Order of two Bloch levels at M in a hexagonal lattice with space group P321

A particle in the infinite continuum has H = −∇² + V, with

V = −0.2 C₁ + 0.1 C₂ − 0.05 C₃
C₁ = cos z
C₂ = cos(x − z) + cos(y + z) + cos(x − y + z)
C₃ = sin(2x − y) − sin(x − 2y) − sin(x + y)

The coordinates are the phases bᵢ·r of the cell's reciprocal basis, so ∇² = ∂x² + ∂x∂y + ∂y² + 0.25∂z², with energies in units of ħ²b₁²/2m. Reciprocal vectors G = (h, j, l) have integer entries, and |G|² = h² + hj + j² + 0.25l².

At Bloch vector k = (1/2, 0, 0), sector A is odd under (x, y, z) → (−x, −x + y, −z). Sector B is even under (−x, −x + y, −z). Bound their lowest levels, E_A and E_B, and Δ = E_B − E_A.

Bounds are rounded outwards (lower ones down, upper ones up). Percentages, and bounds on Δ for this V, come from the printed numbers.

Term by term V ≥ −(0.2×1 + 0.1×3 + 0.05×3) = −0.65, and subdividing the cell proves V ≥ v = −0.436.

Sector A has symmetrized waves of kinetic energy 0.25, 0.5, 0.5, …, of which 16 are needed.

function | kinetic energy t | mean square
f₁ = sin(x/2) | 0.25 | 1/2
f₂ = sin(x/2 + z) | 0.5 | 1/2
f₃ = sin(x/2 − z) | 0.5 | 1/2
f₄ = cos(x/2 − y) sin z | 1 | 1/4
f₅ = sin(x/2 − 2z) | 1.25 | 1/2
f₆ = cos(3x/2 − y) − cos(x/2 + y) | 1.75 | 1
f₇ = sin(3x/2 − y) + sin(x/2 + y) | 1.75 | 1
f₈ = cos(x/2 − y) sin 2z | 1.75 | 1/4
f₉ = cos(3x/2 − y + z) − cos(x/2 + y + z) | 2 | 1
f₁₀ = sin(3x/2 − y + z) + sin(x/2 + y + z) | 2 | 1
f₁₁ = sin(3x/2 − z) | 2.5 | 1/2
f₁₂ = sin(3x/2 − 2z) | 3.25 | 1/2
f₁₃ = cos(3x/2 − 2y) − cos(x/2 − 2y) | 3.25 | 1
f₁₄ = cos(3x/2 − 2y − z) − cos(x/2 − 2y + z) | 3.5 | 1
f₁₅ = cos(5x/2 − y) − cos(3x/2 + y) | 4.75 | 1
f₁₆ = cos(5x/2 − y − z) − cos(3x/2 + y − z) | 5 | 1

C₁f₁ = (1/2) f₂ + (1/2) f₃
C₂f₁ = −(1/2) f₃ − f₄ + (1/2) f₁₀ + (1/2) f₁₁
C₃f₁ = (1/2) f₆ + (1/2) f₁₃ − (1/2) f₁₅
Vf₁ = −0.1 f₂ − 0.15 f₃ − 0.1 f₄ − 0.025 f₆ + 0.05 f₁₀ + 0.05 f₁₁ − 0.025 f₁₃ + 0.025 f₁₅
C₁f₃ = (1/2) f₁ + (1/2) f₅
C₂f₃ = −(1/2) f₁ + (1/2) f₇ − f₈ + (1/2) f₁₂
C₃f₃ = (1/2) f₉ + (1/2) f₁₄ − (1/2) f₁₆
Vf₃ = −0.15 f₁ − 0.1 f₅ + 0.05 f₇ − 0.1 f₈ − 0.025 f₉ + 0.05 f₁₂ − 0.025 f₁₄ + 0.025 f₁₆

So f₁ has energy θ = 0.25, and squared couplings (after normalization) w₂ = 0.1² = 0.01, w₃ = 0.15² = 0.0225, w₄ = 0.1²/2 = 0.005, w₆ = 0.025²×2 = 0.00125, w₁₀ = 0.05²×2 = 0.005, w₁₁ = 0.05² = 0.0025, w₁₃ = 0.025²×2 = 0.00125 and w₁₅ = 0.025²×2 = 0.00125. Orthogonal to f₁ and f₃, H ≥ t + v ≥ 0.5 − 0.436 = 0.064. So E = 0.008 is a lower bound if the Schur complement of H − E on f₁ and f₃ is nonnegative. Each other function lowers that by at most the product of its couplings over t + v − E, which leaves 1/2 × [[a, b], [b, c]], with
a = 0.242 − 0.01/0.056 − 0.005/0.556 − 0.00125/1.306 − 0.005/1.556 − 0.0025/2.056 − 0.00125/2.806 − 0.00125/4.306 ≥ 0.0483
c = 0.492 − 0.01/0.806 − 0.01/1.306 − 0.00125/1.556 − 0.0025/2.806 − 0.00125/3.056 − 0.00125/4.556 ≥ 0.4695
b = −0.15
As a > 0 and ac ≥ b², E_A ≥ 0.008. From above, f₁ + u f₃ has energy (0.25 − 0.3 u + 0.5 u²)/(1 + u²), and u = 0.47 gives E_A ≤ 0.180.

Sector B starts at t = 0.25, 0.5, 0.5, …, of which 17 are needed.

function | t | mean square
g₁ = cos(x/2) | 0.25 | 1/2
g₂ = cos(x/2 + z) | 0.5 | 1/2
g₃ = cos(x/2 − z) | 0.5 | 1/2
g₄ = cos(x/2 − y) | 0.75 | 1/2
g₅ = cos(x/2 − y) cos z | 1 | 1/4
g₆ = cos(x/2 + 2z) | 1.25 | 1/2
g₇ = cos(x/2 − 2z) | 1.25 | 1/2
g₈ = sin(3x/2 − y) − sin(x/2 + y) | 1.75 | 1
g₉ = cos(3x/2 − y + z) + cos(x/2 + y + z) | 2 | 1
g₁₀ = sin(3x/2 − y − z) − sin(x/2 + y − z) | 2 | 1
g₁₁ = cos(3x/2) | 2.25 | 1/2
g₁₂ = cos(3x/2 − z) | 2.5 | 1/2
g₁₃ = cos(3x/2 − y + 2z) + cos(x/2 + y + 2z) | 2.75 | 1
g₁₄ = sin(3x/2 − 2y) + sin(x/2 − 2y) | 3.25 | 1
g₁₅ = sin(3x/2 − 2y + z) + sin(x/2 − 2y − z) | 3.5 | 1
g₁₆ = sin(5x/2 − y) − sin(3x/2 + y) | 4.75 | 1
g₁₇ = sin(5x/2 − y + z) − sin(3x/2 + y + z) | 5 | 1

C₁g₁ = (1/2) g₂ + (1/2) g₃
C₂g₁ = (1/2) g₃ + g₅ + (1/2) g₉ + (1/2) g₁₂
C₃g₁ = (1/2) g₈ − (1/2) g₁₄ + (1/2) g₁₆
Vg₁ = −0.1 g₂ − 0.05 g₃ + 0.1 g₅ − 0.025 g₈ + 0.05 g₉ + 0.05 g₁₂ + 0.025 g₁₄ − 0.025 g₁₆
C₁g₂ = (1/2) g₁ + (1/2) g₆
C₂g₂ = g₄ + (1/2) g₇ + (1/2) g₁₁ + (1/2) g₁₃
C₃g₂ = (1/2) g₁₀ − (1/2) g₁₅ + (1/2) g₁₇
Vg₂ = −0.1 g₁ + 0.1 g₄ − 0.1 g₆ + 0.05 g₇ − 0.025 g₁₀ + 0.05 g₁₁ + 0.05 g₁₃ + 0.025 g₁₅ − 0.025 g₁₇

Here θ = 0.25, and w₂ = 0.1² = 0.01, w₃ = 0.05² = 0.0025, w₅ = 0.1²/2 = 0.005, w₈ = 0.025²×2 = 0.00125, w₉ = 0.05²×2 = 0.005, w₁₂ = 0.05² = 0.0025, w₁₄ = 0.025²×2 = 0.00125 and w₁₆ = 0.025²×2 = 0.00125. Keeping g₁ and g₂, with E = 0.048 below 0.5 − 0.436:
a = 0.202 − 0.0025/0.016 − 0.005/0.516 − 0.00125/1.266 − 0.005/1.516 − 0.0025/2.016 − 0.00125/2.766 − 0.00125/4.266 ≥ 0.0297
c = 0.452 − 0.01/0.266 − 0.0125/0.766 − 0.00125/1.516 − 0.0025/1.766 − 0.005/2.266 − 0.00125/3.016 − 0.00125/4.516 ≥ 0.3929
b = −0.1
As a > 0 and ac ≥ b², E_B ≥ 0.048. From above, g₁ + u g₂ has energy (0.25 − 0.2 u + 0.5 u²)/(1 + u²), and u = 0.35 gives E_B ≤ 0.215.

So far −0.132 ≤ Δ ≤ 0.207, which leaves the order open. Now let P project on a sector's n functions of least kinetic energy, listed above or not. Ritz's upper bound ignores the rest. Schur's lower bound keeps the couplings to them, but lowers V to −0.436 among them. Aronszajn's lowers W = V + 0.436 ≥ 0 to WP(PWP)⁻¹PW, and also bounds the second level, which Temple's inequality needs.

sector | n | Ritz (upper) | Schur | Aronszajn | Temple | (upper − best lower)/splitting | time
A | 1 | 0.25 | −0.05 | 0.00 | no bound | 509% | 3 ms
A | 3 | 0.156 | 0.134 | 0.136 | 0.094 | 41% | 3 ms
A | 7 | 0.1483 | 0.1403 | 0.1407 | 0.1101 | 15% | 4 ms
A | 16 | 0.1437 | 0.1415 | 0.1415 | 0.1276 | 4.5% | 5 ms
A | 38 | 0.14209 | 0.14176 | 0.14176 | 0.13810 | 0.67% | 9 ms
A | 91 | 0.1417886 | 0.1417873 | 0.1417873 | 0.1417609 | 0.0026% | 23 ms
A | 203 | 0.14178743 | 0.14178740 | 0.14178740 | 0.14178682 | 6.1×10⁻⁵% | 91 ms
B | 1 | 0.25 | 0.00 | 0.03 | no bound | 448% | 4 ms
B | 3 | 0.208 | 0.178 | 0.181 | 0.022 | 55% | 4 ms
B | 7 | 0.1982 | 0.1884 | 0.1890 | 0.1438 | 19% | 5 ms
B | 17 | 0.1931 | 0.1905 | 0.1905 | 0.1706 | 5.3% | 6 ms
B | 40 | 0.19118 | 0.19087 | 0.19087 | 0.18635 | 0.63% | 11 ms
B | 95 | 0.1908958 | 0.1908946 | 0.1908946 | 0.1908618 | 0.0024% | 28 ms
B | 214 | 0.19089472 | 0.19089471 | 0.19089471 | 0.19089442 | 2.0×10⁻⁵% | 0.1 s

Hence 0.04910728 ≤ Δ ≤ 0.04910732, and A is lower. Among all the levels at this k (uncertified), E_A is band 1 and E_B is band 2.

First-order perturbation theory gives Δ = 0, missing the splitting. Second order gives 0.25 − 0.0325/0.25 − 0.005/0.75 − 0.00125/1.5 − 0.005/1.75 − 0.0025/2.25 − 0.00125/3 − 0.00125/4.5 ≈ 0.10784 for A, which is provably too low, by about 69% of |Δ|. For B it gives 0.25 − 0.0125/0.25 − 0.005/0.75 − 0.00125/1.5 − 0.005/1.75 − 0.0025/2.25 − 0.00125/3 − 0.00125/4.5 ≈ 0.18784, which is provably too low, by about 6.2% of |Δ|.

With λV in place of V, the two unrounded second-order sums predict Δ ≈ 0.08 λ².

λ | predicted | certified Δ
−1 | 0.0800 | [0.0491, 0.0492]
0.25 | 0.00500 | [0.00478, 0.00479]
0.5 | 0.0200 | [0.0170, 0.0171]
1 | 0.0800 | [0.0491, 0.0492]
2 | 0.320 | [0.0983, 0.0984]
4 | 1.28 | [0.125, 0.126]